Delsarte–Yudin bounds for 19 particles on the sphere S⁶ with the flat-topped repulsion exp(−r³)

N = 19 classical particles lie on the unit sphere in ℝ⁷, and r is the chord between two. The energy E sums exp(−r³) over all 171 pairs, and E₀ is its minimum. Particles may coincide.

Bounds are rounded outwards (lower ones down, upper ones up). Gaps and the slack on the trial come from the printed bounds, and shares of the slack are rounded so that they add up.

Write exp(−r³) as f(t), with t = x·y = 1 − r²/2. The zonal polynomials of S⁶ are P₁ = t, P₂ = (7t² − 1)/6, P₃ = (3t³ − t)/2, P₄ = (33t⁴ − 18t² + 1)/16, P₅ = (143t⁵ − 110t³ + 15t)/48, … By the addition theorem, each structure factor S_k = 1 + (2/19) Σ_pairs P_k(t) is a sum of squares. For h = Σ c_k P_k,
E = 180.5 c₀ − 9.5 h(1) + Σ_pairs (f − h) + 9.5 Σ_(k≥1) c_k S_k,
so E₀ ≥ 180.5 c₀ − 9.5 h(1) if h ≤ f and c₁, c₂, … ≥ 0. Numerically f = 0.132 + 0.385 P₁ + 0.443 P₂ + 0.224 P₃ − 0.00845 P₄ − 0.0855 P₅ − 0.0579 P₆ + … The negative P₄ term rules out h = f.

Linear programs find h, and interval arithmetic proves h ≤ f. The dual optimum (uncertified) gives a particle w partners at each contact point t, and its first negative S_k shows the least degree worth trying next.
degree | t (w) with w ≥ 0.01 | f(t) | lower bound | next S_k ≤ −0.002 (k ≤ 14) | seconds
1 | −0.056 (18) | 0.046 | 7.95 | S₂ = −1.9 | 0.09
2 | −1 (1.7), 0.042 (16.3) | 0.0003, 0.071 | 10.93 | S₃ = −1.0 | 0.1
3 | −0.663 (3.6), 0.092 (14.4), 1 (0.03) | 0.002, 0.087, 1 | 12.201 | – | 0.08

The best of 300 descents has, numerically, 7 kinds of site, with t from −0.823 to 0.356. Its S_k start 2×10⁻⁷, 0.0060, 0.0013, 2.0, 1.0, 0.72. Its verified energy gives 12.201 ≤ E₀ ≤ 12.577. Random positions average 22.513, so the correlation energy (the amount that the upper bound saves) is 9.936. Relative to the correlation energy, the gap is 47% at degree 1, 17% at 2 and 3.8% at 3.

A short certificate is exactly
h = 0.12019 + 0.3456 P₁ + 0.3711 P₂ + 0.1631 P₃,
with h ≤ f proved on 20 subintervals. It has h(1) = 0.99999 against f(1) = 1, so E₀ ≥ 12.194. Its slack on the trial is 0.383. From unrounded values, the S_k supply 6.0% of that, including S₂ (5.5%). The table shares out the rest, assigning the trial's pairs to the nearest local minimum of f − h.
t | P₁, P₂, P₃ | f | h | pairs | share of slack
−0.664 | −0.664, 0.348, −0.107 | 0.00231 | 0.00227 | 28 | 17.5%
0.092 | 0.092, −0.157, −0.045 | 0.08653 | 0.08649 | 143 | 76.5%
1 | 1, 1, 1 | 1.00000 | 0.99999 | 0 | 0%

The same h gives E₀ ≥ 0.060095N² − 0.499995N for every N.
N | lower | upper
17 | 8.867 | 9.177
18 | 10.470 | 10.788
19 | 12.194 | 12.577
20 | 14.038 | 14.444
21 | 16.002 | 16.421